Casimir bounds for a Heisenberg magnet on the infinite cubic lattice with pendant sites

Site i has spin sᵢ and spin vector Sᵢ (ħ = 1), for which its name also stands. Letters name the sites of a cell, subscripts give the cell's coordinates, and H is the sum of h over all translations. Enclose the ground-state energy per cell, e₀, for
  (a) h = a₀₀₀·a₁₀₀ + a₀₀₀·a₀₁₀ + a₀₀₀·a₀₀₁ + a₀₀₀·b₀₀₀, with spin 1/2 on site a; 5/2 on site b
  (b) h = 2a₀₀₀·a₁₀₀ + 2a₀₀₀·a₀₁₀ + 2a₀₀₀·a₀₀₁ + 3a₀₀₀·b₀₀₀, with spin 1 on site a; 2 on site b
  (c) h = a₀₀₀·a₁₀₀ + a₀₀₀·a₀₁₀ + a₀₀₀·a₀₀₁ + a₀₀₀·b₀₀₀, with all spins 3/2

Bounds are rounded outwards (lower ones down, upper ones up). Percentages come from the rounded numbers as printed.

(a) Giving each term its own lowest eigenvalue, e₀ ≥ −4. Larger blocks can do better, and the addition of angular momenta solves some of them. Translates of a term count as the same term.

If the spins of two groups of sites add up to p ≥ q, the scalar product of their spin vectors is at least −q(p + 1). Allowing stars (a site with some of its neighbours), write h as the sum of the left sides in
  (1/2)a₀₀₀·b₀₀₀ ≥ −(1/2)·(1/2)·(7/2) = −7/8
  (1/2)a₁₁₁·(a₁₁₀ + a₁₀₁ + a₀₁₁ + b₁₁₁ + a₂₁₁ + a₁₂₁ + a₁₁₂) ≥ −(1/2)·(1/2)·(13/2) = −13/8
The shared terms add up: 1/2 + 1/2 = 1 for a₀₀₀·b₀₀₀; (1/2)·2 = 1 for a₀₀₀·a₀₀₁, a₀₀₀·a₀₁₀, a₀₀₀·a₁₀₀. So e₀ ≥ −5/2 = −2.5. Allowing bipartite blocks (two groups with every bond between them) gains nothing.

For an upper bound, take the state, repeated under the translations (x, y, z) with x + y + z even, with
  b₀₀₀ and a₀₀₀ coupled to spin 2 down, with scalar product −7/4 and ⟨a₀₀₀ᶻ⟩ = 1/3, ⟨b₀₀₀ᶻ⟩ = −7/3
  b₁₀₀ and a₁₀₀ coupled to spin 2 up, with scalar product −7/4 and ⟨a₁₀₀ᶻ⟩ = −1/3, ⟨b₁₀₀ᶻ⟩ = 7/3
The moments follow from a rule: if spins p and q are coupled to total spin S with Sᶻ = S, the first has the mean z component [S(S+1) + p(p+1) − q(q+1)]/(2S + 2). A bond between separate factors of the state gives ⟨Sᵢᶻ⟩⟨Sⱼᶻ⟩. Two cells give e₀ ≤ [(1/3)·(−1/3) + (1/3)·(−1/3) + (1/3)·(−1/3) − 7/4 + (−1/3)·(1/3) + (−1/3)·(1/3) + (−1/3)·(1/3) − 7/4]/2 = −25/12 ≤ −2.0833.

Hence −2.5 ≤ e₀ ≤ −2.0833, a gap of 20% of the trial energy's depth below the spectrum's mean (at 0).

(b) Term by term, e₀ ≥ −21.

Allowing stars, write h as the sum of the left sides in
  2a₀₀₀·b₀₀₀ ≥ −2·1·3 = −6
  a₁₁₁·(a₁₁₀ + a₁₀₁ + a₀₁₁ + b₁₁₁ + a₂₁₁ + a₁₂₁ + a₁₁₂) ≥ −1·9 = −9
Here 2 + 1 = 3 for a₀₀₀·b₀₀₀; 1·2 = 2 for a₀₀₀·a₀₀₁, a₀₀₀·a₀₁₀, a₀₀₀·a₁₀₀. So e₀ ≥ −15. Allowing bipartite blocks gains nothing.

For an upper bound, take the state, repeated under the translations (x, y, z) with x + y + z even, with
  a₀₀₀ᶻ = −1, a₁₀₀ᶻ = 1, b₀₀₀ᶻ = 2, b₁₀₀ᶻ = −2
Two cells give e₀ ≤ [2·(−1) + 2·(−1) + 2·(−1) + 3·(−1)·2 + 2·(−1) + 2·(−1) + 2·(−1) + 3·(−2)]/2 = −12.

Hence −15 ≤ e₀ ≤ −12, a gap of 25% of the trial energy's depth below the spectrum's mean (at 0).

(c) Term by term, e₀ ≥ −15.

Allowing stars, write h as the sum of the left sides in
  (1/2)a₀₀₀·b₀₀₀ ≥ −(1/2)·(3/2)·(5/2) = −15/8
  (1/2)a₁₁₁·(a₁₁₀ + a₁₀₁ + a₀₁₁ + b₁₁₁ + a₂₁₁ + a₁₂₁ + a₁₁₂) ≥ −(1/2)·(3/2)·(23/2) = −69/8
Here 1/2 + 1/2 = 1 for a₀₀₀·b₀₀₀; (1/2)·2 = 1 for a₀₀₀·a₀₀₁, a₀₀₀·a₀₁₀, a₀₀₀·a₁₀₀. So e₀ ≥ −21/2 = −10.5. Allowing bipartite blocks gains nothing.

For an upper bound, take the state, repeated under the translations (x, y, z) with x + y + z even, with
  a₀₀₀ᶻ = b₀₁₀ᶻ = −3/2, a₀₀₁ᶻ = b₀₀₀ᶻ = 3/2
Two cells give e₀ ≤ [(−3/2)·(3/2) + (−3/2)·(3/2) + (−3/2)·(3/2) + (−3/2)·(3/2) + (3/2)·(−3/2) + (3/2)·(−3/2) + (3/2)·(−3/2) + (3/2)·(−3/2)]/2 = −9.

Hence −10.5 ≤ e₀ ≤ −9, a gap of 17% of the trial energy's depth below the spectrum's mean (at 0).